Weighted clusters for the spin-1/2 XXZ model on the columnar dimer square lattice, J = (1, 0.5, 0.6), Δ = 0.5

Spins 1/2 sit on the infinite columnar dimer square lattice. Its 2D cell has two sites (A1, A2), and A2(−1,0) is A2 shifted by (−1,0) cells. Each cell's four bonds form three symmetry classes:
class 1, J₁ = 1: A1–A2 (making dimers)
class 2, J₂ = 0.5: A1–A2(−1,0) (making dimers)
class 3, J₃ = 0.6: A1–A1(0,1), A2–A2(0,1) (making chains)
H = Σ J (SˣᵢSˣⱼ + SʸᵢSʸⱼ + Δ SᶻᵢSᶻⱼ) counts each bond once, with Δ = 0.5 and ħ = 1. Bound the ground-state energy per site, e.

Bounds are rounded outwards (lower ones down, upper ones up). Gaps and percentages come from the printed numbers.

Let t₁, t₂, t₃ be the means of ⟨SˣSˣ + SʸSʸ⟩ over each class and z₁, z₂, z₃ those of ⟨SᶻSᶻ⟩ over each class. Then e = 0.5 t₁ + 0.25 t₂ + 0.6 t₃ + 0.25 z₁ + 0.125 z₂ + 0.3 z₃. One bond splits by its total Sᶻ, with levels −0.625, 0.375, 0.125 in class 1; −0.3125, 0.1875, 0.0625 in class 2; −0.375, 0.225, 0.075 in class 3. Term by term, e ≥ −(1/2) × 0.625 − (1/2) × 0.3125 − 0.375 > −0.8438.

Any state bounds e from above. These repeat a unit along the given cell vectors, perhaps with commuting or disjoint gates on top, so that interval arithmetic can evaluate them on the infinite lattice.
optimized unit | repeated by | e ≤
four unentangled spins | (1,0) (0,2) | −0.3375 + 10⁻⁶
four spins with 8 commuting gates exp(−iθSᶻSᶻ), one a bond, in local axes | (1,0) (0,2) | −0.4030
one 16-site cluster | (2,0) (0,4) | −0.4031
one 16-site cluster joined by three 4-site gates | (2,0) (0,4) | −0.4123

For Anderson's cluster bound, spread one cell's total couplings, 1 for t₁, 0.5 for t₂, 1.2 for t₃, 0.5 for z₁, 0.25 for z₂ and 0.6 for z₃, over the matching terms in a cluster, to make an operator W. Averaged over its symmetry copies, ⟨W⟩ = 2e in the ground state, so e ≥ λ/2 for its lowest eigenvalue λ. The weights can be tuned, and other terms added with weights that cancel over equivalent places, since neither changes that average. These are five of 38 clusters tried with tuned weights, each the best trade-off of bound and simplicity in its size range, except IV, picked as a weaker contrast:
I, A1 with its four neighbours and two further sites: A1, A2(−1,0), A2, A1(0,1), A1(0,−1), A2(0,1), A2(0,−1)
II, A1 with its four neighbours and four further sites: A1, A2(−1,0), A2, A1(−1,0), A1(1,0), A1(0,1), A1(0,−1), A2(0,1), A2(0,−1)
III, a square with its eight neighbours: A1, A2, A2(0,1), A1(0,1), A1(0,−1), A2(0,−1), A1(0,2), A2(0,2), A1(1,0), A2(−1,0), A1(1,1), A2(−1,1)
IV, a class-1 bond with its six neighbours and four further sites: A1, A2, A1(1,0), A2(−1,0), A1(0,1), A1(0,−1), A2(0,1), A2(0,−1), A1(1,1), A1(1,−1), A2(−1,1), A2(−1,−1)
V, a class-3 bond with its six neighbours and six further sites: A1, A1(0,1), A2(−1,0), A2(−1,1), A2, A2(0,1), A1(0,−1), A1(0,2), A2(0,−1), A2(0,2), A1(−1,0), A1(−1,1), A1(1,0), A1(1,1)

The table has certified lower bounds on e, with the number of free weights in brackets. The gap is from a row's best bound to the best trial state's energy, relative to that energy's magnitude, 0.4123.
cluster | sites | bonds by class | equal weights | tuned weights | added pair terms | added four-site terms | gap | seconds
I | 7 | 3+1+4 | −0.4839 | −0.4524 (4) | −0.4494 (8) | −0.4489 (41) | 8.9% | 0.2
II | 9 | 4+2+4 | −0.4765 | −0.4435 (8) | −0.4414 (22) | not run | 7.1% | 0.4
III | 12 | 4+4+8 | −0.4868 | −0.4361 (6) | −0.4337 (12) | not run | 5.2% | 2
IV | 12 | 3+6+8 | −0.4887 | −0.4410 (6) | −0.4358 (16) | not run | 5.7% | 3
V | 14 | 6+4+9 | −0.4702 | −0.4325 (18) | −0.4288 (58) | not run | 4.0% | 31
On V, tuned weights close 65% of the gap from −0.4702 and added pair terms 6.4%.

Number the sites of III from 1 to 12. Each row's terms share its weight evenly.
for | terms | equal weight | mean in a ground state of that W | tuned weight
t₁ | 1–2, 3–4 | 0.5 | −0.357 | 1.04
t₁ | 5–6, 7–8 | 0.5 | −0.444 | −0.04
t₂ | 1–10, 2–9, 3–11, 4–12 | 0.5 | −0.188 | 0.5
t₃ | 1–4, 2–3 | 0.3 | −0.226 | 0.66
t₃ | 1–5, 2–6, 3–8, 4–7 | 0.6 | −0.205 | 0.6
t₃ | 9–11, 10–12 | 0.3 | −0.442 | −0.06
z₁ | 1–2, 3–4 | 0.25 | −0.138 | 0.29
z₁ | 5–6, 7–8 | 0.25 | −0.204 | 0.21
z₂ | 1–10, 2–9, 3–11, 4–12 | 0.25 | −0.050 | 0.25
z₃ | 1–4, 2–3 | 0.15 | −0.062 | 0.23
z₃ | 1–5, 2–6, 3–8, 4–7 | 0.3 | −0.061 | 0.31
z₃ | 9–11, 10–12 | 0.15 | −0.202 | 0.06
Equal weights let t₃ be −0.442 on 9–11 but −0.205 on the equivalent 1–5. Tuning gives these two terms the weights −0.030 and 0.15, and both means become −0.246 in a mixture of the tuned W's lowest states. For total Sᶻ = 0, 1, 2, 3, 4, W's lowest levels are −0.8721, −0.8619, −0.8328, −0.7712, −0.6717, and no other sector goes below the least of them. With these rounded weights, interval Cholesky factorization proves W ≥ −0.8721, so e ≥ −0.4361.

That optimum still tells apart operators that the lattice makes equivalent. Added terms equalize the set below, the best of up to four tried, using one of the six further free weights.
added terms | mean beforehand | weight
SˣSˣ + SʸSʸ on 1–11, 2–12, 3–10, 4–9 | −0.187 | 0.13
SˣSˣ + SʸSʸ on 5–9, 6–10, 7–11, 8–12 | −0.256 | −0.13
The twelve earlier weights are now 1.04, −0.04, 0.5, 0.65, 0.62, −0.07, 0.35, 0.15, 0.25, 0.23, 0.3, 0.07. With this rounding, W ≥ −0.8676, so e ≥ −0.4338, a gain of 0.0023. The table's −0.4337 comes from a separate certificate, with all twelve free weights tuned to seven decimals.

The best lower bound is the table's entry for V with added pair terms, whose certificate isn't printed. So −0.4288 ≤ e ≤ −0.4123, which is 0.0748 to 0.0913 below the unentangled state's −0.3375. Quantum Monte Carlo on 960 sites at temperature 1/40 gives an uncertified −0.4155 ± 0.0001, 81% of the way from the lower bound to the upper.
uncertified mean | optimum of cluster V | best trial state | difference × coefficient in e
t₁ | −0.3406 | −0.3371 | 0.0018
t₂ | −0.2247 | −0.2128 | 0.0030
t₃ | −0.2525 | −0.2404 | 0.0073
z₁ | −0.1138 | −0.1088 | 0.0013
z₂ | −0.0410 | −0.0346 | 0.0008
z₃ | −0.0573 | −0.0495 | 0.0023
The last column adds up to 0.0165, which is cluster V's gap.

Retuning cluster III, without added terms, at other values of Δ gives these bounds, beside some of its uncertified means:
Δ | e ≥ | z₁ | z₂ | z₃
−0.1 | −0.3834 | −0.08 | −0.03 | −0.04
0.1 | −0.3985 | −0.09 | −0.04 | −0.04
0.3 | −0.4159 | −0.11 | −0.04 | −0.05
0.7 | −0.4596 | −0.14 | −0.06 | −0.07
0.9 | −0.4876 | −0.16 | −0.08 | −0.09
1.3 | −0.5615 | −0.20 | −0.14 | −0.14
Used as a trial state at another Δ, the original ground state has energy e + (0.5 z₁ + 0.25 z₂ + 0.6 z₃)(Δ − 0.5), which can't be below that row's bound. Since e ≤ −0.4123, Δ = 1.3 gives 0.5 z₁ + 0.25 z₂ + 0.6 z₃ ≥ (−0.5615 + 0.4123)/0.8 ≥ −0.187 and Δ = −0.1 gives 0.5 z₁ + 0.25 z₂ + 0.6 z₃ ≤ (−0.3834 + 0.4123)/(−0.6) ≤ −0.048.